Ground-state bootstrap of three coupled Kerr oscillators with one- and two-photon driving

Bosonic modes a, b and c have, with no cut-off on the number of quanta,
  H = a†²a² − a†a + 2b†²b² + 2b†b − (b†² + b²) + 2c†²c² − 3c†c − 2(c† + c) + 2(a†b†c + c†ab) − 0.25(a†c†a + a†ac).
Bound its lowest eigenvalue E₀ on both sides.

Bounds, including derived ones, are rounded outwards (lower ones down, upper ones up). Widths and growth factors come from the printed numbers.

Means are taken in a ground state, averaged over (a, b) → (−a, −b) and complex conjugation, so they are real. The equations of motion are
  [a, H] = 2a†a² − 0.25c†a − 0.25ac + 2b†c − a
  [b, H] = 4b†b² + 2a†c − 2b† + 2b
  [c, H] = 4c†c² − 0.25a†a + 2ab − 3c − 2
Stationarity, ⟨[O, H]⟩ = 0, gives
  O = c: 4⟨c†c²⟩ − 0.25⟨a†a⟩ + 2⟨ab⟩ − 3⟨c⟩ − 2 = 0
  O = a²: 4⟨a†a³⟩ − 0.5⟨a²c⟩ − 0.5⟨c†a²⟩ + 4⟨b†ac⟩ = 0
  O = a†b: −2⟨a†b†a²⟩ + 4⟨b†²ab⟩ + 2⟨c†a²⟩ + 0.25⟨b†ac⟩ + 0.25⟨b†c†a⟩ − 2⟨c†b²⟩ − 2⟨ab⟩ + 3⟨b†a⟩ = 0
  O = ab: 2⟨a†a²b⟩ + 4⟨b†ab²⟩ + 2⟨a†ac⟩ − 0.25⟨abc⟩ − 0.25⟨c†ab⟩ + 2⟨b†bc⟩ + ⟨ab⟩ − 2⟨b†a⟩ + 2⟨c⟩ = 0
  O = b²: 8⟨b†b³⟩ + 4⟨b†c†a⟩ + 8⟨b²⟩ − 4⟨b†b⟩ − 2 = 0
No operator lowers the ground energy, so ⟨O†[H, O]⟩ ≥ 0:
  O = a: −2⟨a†²a²⟩ + 0.5⟨a†ac⟩ − 2⟨c†ab⟩ + ⟨a†a⟩ ≥ 0
  O = a†: 2⟨a†²a²⟩ − 0.5⟨a†ac⟩ + 2⟨c†ab⟩ + 3⟨a†a⟩ − 0.5⟨c⟩ − 1 ≥ 0
  O = b: −4⟨b†²b²⟩ − 2⟨c†ab⟩ + 2⟨b²⟩ − 2⟨b†b⟩ ≥ 0
  O = b†: 4⟨b†²b²⟩ + 2⟨c†ab⟩ − 2⟨b²⟩ + 10⟨b†b⟩ + 2 ≥ 0
  O = a†a: −2⟨c†ab⟩ ≥ 0
  O = a†b: 2⟨a†²b†a²b⟩ − 4⟨a†b†²ab²⟩ − 2⟨a†c†a²b⟩ − 0.5⟨a†b†abc⟩ + 2⟨b†c†ab²⟩ + 2⟨a†ab²⟩ + ⟨a†b†ab⟩ − 4⟨b†²b²⟩ − 4⟨c†ab⟩ − 0.5⟨b†bc⟩ + 2⟨b²⟩ − 3⟨b†b⟩ ≥ 0

By themselves, squares O†O with O above degree 2 add nothing, since their leading terms can't cancel. They count in the rows that impose both ⟨O†O⟩ ≥ 0 and ⟨O†[H, O]⟩ ≥ 0. The table has the least and greatest ⟨H⟩ that the constraints allow, for all O up to a degree, from exactly checked semidefinite duals. The width between them is relative to 3.54, the best upper bound's gain over the best coherent state, whose energy is about −9.289.

constraints | free moments | lower | upper | width | seconds
squares only | 59 | −13.20 | none | — | 0.1
both, degree 2 | 113 | −13.19 | −5.34 | 2.2 | 0.5
both, degree 3 | 415 | −12.903 | −11.95 | 0.27 | 34

A trial state with 18 oscillator states a mode gives E₀ ≤ −12.831. With constraints left out at degree 3, each bound's distance from the opposite end of the best interval, [−12.903, −12.831], grows by the factor in brackets:

restriction | lower | upper
O above degree 2 only annihilates | −13.16 (×4.6) | −6.92 (×6.3)
O above degree 2 has at most one creation operator | −12.96 (×1.8) | −8.25 (×4.9)
no O above degree 2 mixes modes | −13.07 (×3.3) | −6.61 (×6.6)
⟨O†[H, O]⟩ ≥ 0 only to degree 2, stationarity kept | −12.914 (×1.2) | −9.05 (×4.0)
⟨O†O⟩ only to degree 2 | −13.14 (×4.3) | −9.24 (×3.8)

With ⟨H⟩ at most the trial state's energy, the constraints bound other means, beside uncertified values.

mean of | certified at degree 3 | an optimum with squares only
a†a | [1.99, 2.36] | 2.23
b†b | [0.96, 1.10] | 1.11
c†c | [2.090, 2.122] | 2.13
a†²a² | [2.5, 3.8] | 3.22
a†² + a² | [1.17, 1.84] | 1.39
a†b + b†a | [−1.92, −1.37] | −1.63
a†b† + ab | [−3.18, −3.04] | −2.98
a†b†ab | [2.59, 2.80] | 2.86

The best coherent state, rounded to a = 1.3, b = −1 and c = 1.3, gives E₀ ≤ −9.250. The ratio ⟨a†²a²⟩/⟨a†a⟩² is in [0.44, 0.96], so the number distribution is narrower than Poisson's.